Sturmian bounds for H₆⁵⁺ as a piece of the triangular lattice

Nuclei 1–6, each of charge 1, are fixed in the xy plane at (0,0), (1,1), (3,1), (5,1), (7,1) and (8,0), with x in units of 0.5 and y in units of 0.5√3. An electron in ℝ³, at distances r₁, …, r₆ from them, has H = −½Δ − 1/r₁ − … − 1/r₆ in atomic units. We enclose its ground energy E.

Bounds are rounded outwards (lower ones down, upper ones up), and the ratios Mv/v up for E's lower bound and down for its upper one. Gaps and percentages of −E come from the printed bounds.

The point group C₂v makes the sites within {1,6}, {2,5} and {3,4} equivalent. The table gives the distances Rᵢⱼ, the potential of the other charges Zⱼ, and ⟨H⟩ (rounded up) in each nucleus's own 1s orbital. Distances, overlaps and matrices are shown rounded, but used unrounded.
site | to 1 | to 2 | to 3 | to 4 | to 5 | to 6 | Σ Zⱼ/Rᵢⱼ | 1s energy
1 | 0 | 1 | 1.73 | 2.65 | 3.61 | 4 | 2.48 | −2.65
2 | 1 | 0 | 1 | 2 | 3 | 3.61 | 3.11 | −3.03
3 | 1.73 | 1 | 0 | 1 | 2 | 2.65 | 3.46 | −3.33
Site 3 gives E ≤ −3.33, and merging all 6 units of charge gives E ≥ −18.

In the inner product of −½Δ + k²/2, k/rᵢ = Σₙ Pᵢₙ/n, where Pᵢₙ projects on the n² Sturmians of shell n about site i (hydrogen orbitals, all with exponent k). So H ≥ −k²/2 exactly when K = Σ ZᵢPᵢₙ/n is at most k (Birman–Schwinger). Past shell N, replacing 1/n by 1/(N+1) raises K and gives a lower bound on E, while replacing it by 0 gives an upper bound. As Σₙ Pᵢₙ = 1, either leaves a finite matrix.

For N = 1, K ≤ 3 + ½Σ ZᵢPᵢ₁, and that sum's nonzero eigenvalues are those of Mᵢⱼ = S(Rᵢⱼ)Zⱼ, with the overlap S(R) = (1+kR)e^(−kR). For a positive v, the top one lies between the least and greatest (Mv)ᵢ/vᵢ (Collatz–Wielandt). At k = 3.7, S(1) = 0.116, S(1.73) = 0.012, S(2) = 0.0051, S(2.65) = 0.00060 and the rest are under 0.0005. Here are M, with its columns summed over equivalent sites, and a v:
M | 1,6 | 2,5 | 3,4 | v | Mv/v
1 | 1.000 | 0.116 | 0.013 | 1 | 1.130
2 | 0.116 | 1.000 | 0.121 | 1 | 1.238
3 | 0.013 | 0.121 | 1.116 | 1 | 1.251
So K ≤ 3 + 1.251/2 ≤ 3.7, and E ≥ −6.845.
For the upper bound, K ≥ Σ ZᵢPᵢ₁. At k = 1.92, S(1) = 0.428, S(1.73) = 0.156, S(2) = 0.104, S(2.65) = 0.038, S(3) = 0.021, S(3.61) = 0.0078 and S(4) = 0.0040. Here are M, with its columns summed over equivalent sites, and a v:
M | 1,6 | 2,5 | 3,4 | v | Mv/v
1 | 1.004 | 0.436 | 0.193 | 2 | 2.044
2 | 0.436 | 1.021 | 0.532 | 3 | 2.021
3 | 0.193 | 0.532 | 1.428 | 4 | 1.923
So K reaches 1.923 ≥ 1.92, and E ≤ −1.8432.

More shells, with k tuned, give these bounds in interval arithmetic. Only functions invariant under C₂v are needed, as the ground state is positive.
N | functions | tail 6/(N+1) | lower | upper | gap/(−E) | time
1 | 3 | 3 | −6.55 | −1.89 | 121% | 20 ms
2 | 12 | 2 | −4.57 | −2.64 | 50% | 20 ms
3 | 30 | 3/2 | −4.09 | −3.22 | 23% | 20 ms
4 | 60 | 6/5 | −3.94 | −3.55 | 10% | 20 ms
6 | 168 | 6/7 | −3.873 | −3.795 | 2.0% | 40 ms
8 | 360 | 2/3 | −3.862 | −3.835 | 0.70% | 0.1 s
12 | 1092 | 6/13 | −3.8559 | −3.8491 | 0.18% | 1.2 s
14 | 1680 | 2/5 | −3.8551 | −3.8507 | 0.11% | 2.6 s
From N = 8 to 14 the gap falls like N^−3.2. The upper bound passes site 3's −3.33 by N = 4. An uncertified Ritz calculation in 294 Gaussians gives −3.8534.

A cut only misprices the weight beyond it. Here, uncertified, are the N = 14 trial state's weights ⟨Pᵢₙ⟩ in percent, the Gaussians' ⟨1/rᵢ⟩ = −∂E/∂Zᵢ, and the same derivative of the N = 2 lower bound.
site | n=1 | 2 | 3 | 4 | 5 | 6 | n>6 | ⟨1/rᵢ⟩ | at N=2
1 | 3.7 | 11.7 | 21.9 | 24.0 | 18.1 | 9.9 | 10.7 | 0.527 | 0.935
2 | 15.8 | 23.8 | 24.5 | 17.9 | 9.3 | 4.1 | 4.6 | 0.780 | 1.19
3 | 42.8 | 31.0 | 17.9 | 4.6 | 2.1 | 0.6 | 1.0 | 1.18 | 1.43
So ⟨−½Δ⟩ ≈ −3.853 + 2×0.527 + 2×0.780 + 2×1.18 ≈ 1.1. Cutting only some sites from 8 shells to 2 drops the lower bound from −3.862 to −4.207 for {1,6} (9.0% of −E), −4.044 for {2,5} (4.7%) and −3.910 for {3,4} (1.2%).

Changing the charge of {1,6}, at N = 8:
charge | E
0.25 | [−3.100, −3.086]
0.5 | [−3.348, −3.330]
0.75 | [−3.601, −3.580]
1 | [−3.862, −3.835]
1.25 | [−4.133, −4.098]
1.5 | [−4.424, −4.374]
E is concave in it, with slope −2⟨1/r₁⟩. So the chords from 1 to 0.25 and 1.5 prove 0.49 ≤ ⟨1/r₁⟩ ≤ 0.589.